XY star of four spins with a staggered mode

With Pauli matrices X, Y, Z, and no cut-off on the quanta, whose energy is the unit,
H = h + a†a + gV(a + a†), g = 0.5,
h = Z₁ + Z₂ + Z₃ + Z₄ − 0.5(X₁X₂ + Y₁Y₂ + X₁X₃ + Y₁Y₃ + X₁X₄ + Y₁Y₄),
V = Z₁ − Z₂ − Z₃ − Z₄.
Enclose the lowest energy E.

Bounds, which may include a small safety margin, are rounded outwards (lower ones down, upper ones up). Gaps come from the printed numbers.

h has the lowest level −4.000. With |A|² = A†A, dropping |a + gV|² leaves h − 0.25V² ≥ −6.646, where
V² = 4 − 2(Z₁Z₂ + Z₁Z₃ + Z₁Z₄ − Z₂Z₃ − Z₂Z₄ − Z₃Z₄).
The bound ignores the commutators
C = [h, V] = −2i(X₁Y₂ − Y₁X₂ + X₁Y₃ − Y₁X₃ + X₁Y₄ − Y₁X₄),
D = [V, C] = 8(X₁X₂ + Y₁Y₂ + X₁X₃ + Y₁Y₃ + X₁X₄ + Y₁Y₄),
C†C = 24 − 8(Z₁Z₂ + Z₁Z₃ + Z₁Z₄ − X₂X₃ − Y₂Y₃ − X₂X₄ − Y₂Y₄ − X₃X₄ − Y₃Y₄).

Eigenstates have ⟨[H, Va]⟩ = ⟨(C − V)a − gV²⟩ = 0. Adding cg times this and its adjoint turns the square into |a + g(1 − c)V − gcC|², and leaves h − g²[(1 + c²)V² − c(1 − c)D + c²C†C]. Its lowest level, a lower bound on E for any c, is at least −6.533 at c = 0.03, −6.483 at 0.05, −6.445 at 0.1, −6.530 at 0.15 and −6.732 at 0.2 (near the best of eleven values tried, 10 ms in all). For c = 0.1 the operator is
h − 0.2525V² + 0.0225D − 0.0025C†C = −1.07 + Z₁ + Z₂ + Z₃ + Z₄ − 0.32(X₁X₂ + Y₁Y₂ + X₁X₃ + Y₁Y₃ + X₁X₄ + Y₁Y₄) + 0.525(Z₁Z₂ + Z₁Z₃ + Z₁Z₄) − 0.02(X₂X₃ + Y₂Y₃ + X₂X₄ + Y₂Y₄ + X₃X₄ + Y₃Y₄) − 0.505(Z₂Z₃ + Z₂Z₄ + Z₃Z₄).

The adiabatic bound works with the coordinate q = (a + a†)/2 instead. The zero-point energy of an oscillator of frequency κ gives a†a ≥ (1 − κ²)q² − (1 − κ)/2, and what is left can be minimized at each q. The lowest level of h + qV is concave in q, so it lies above its chords, and its slope is at most 4 in size. At q = −2.4, −2, …, 2.4 it is at least −11.903, −10.359, −8.839, −7.36, −5.958, −4.801, −4.001, −3.201, −2.758, −3.36, −4.839, −6.359, −7.903. With κ = 0.05 the worst piece is −2.759 + 3.8q + 0.9975q² − 0.475, at q ≈ −1.905, so E ≥ −6.854. A finer and wider grid gives −6.851 at κ = 0.05, and a coherent state at q = −1.9 gives E ≤ −6.366.

Ritz gives −4.618 with 1 quantum, −5.204 with 2, −5.909 with 4, −6.345 with 8 and −6.3874908 with 16. From below, E ≥ x if every 16×16 pivot Fₙ = h + n − x − (n + 1)g²VFₙ₊₁⁻¹V is positive, where a completed square shows Fₙ ≥ n/2 for large n. With that and Ritz at 32 quanta, E is in [−6.3874960, −6.3874959] (70 ms). Relative to the shift from h's level (≈ 2.39) the gaps are 11% (square), 2.4% (commutator) and 19% (adiabatic).

uncertified means | h | V² | D | C†C
lowest level at c = 0 | −3.13 | 14.05 | 18.14 | 48.00
at c = 0.1 | −2.83 | 15.01 | 13.33 | 48.00
Ritz state, with ⟨a†a⟩ ≈ 3.6 | −2.75 | 15.16 | 12.02 | 48.00

As g varies, with the lower bounds on the left:
g | square | commutator (c) | adiabatic (κ) | E | coherent state
0.125 | −4.063 | −4.063 (0) | −4.268 (0.75) | [−4.063, −4.062] | −4.062
0.25 | −4.303 | −4.251 (0.05) | −4.584 (0.5) | [−4.251, −4.249] | −4.249
0.375 | −5.191 | −4.991 (0.15) | −5.334 (0.15) | [−4.915, −4.914] | −4.868
0.5 | −6.646 | −6.445 (0.1) | −6.851 (0.05) | [−6.388, −6.387] | −6.366
0.75 | −11.322 | −11.198 (0.05) | −11.664 (0.05) | [−11.171, −11.170] | −11.165
1 | −18.186 | −18.111 (0.03) | −18.594 (0) | [−18.096, −18.095] | −18.093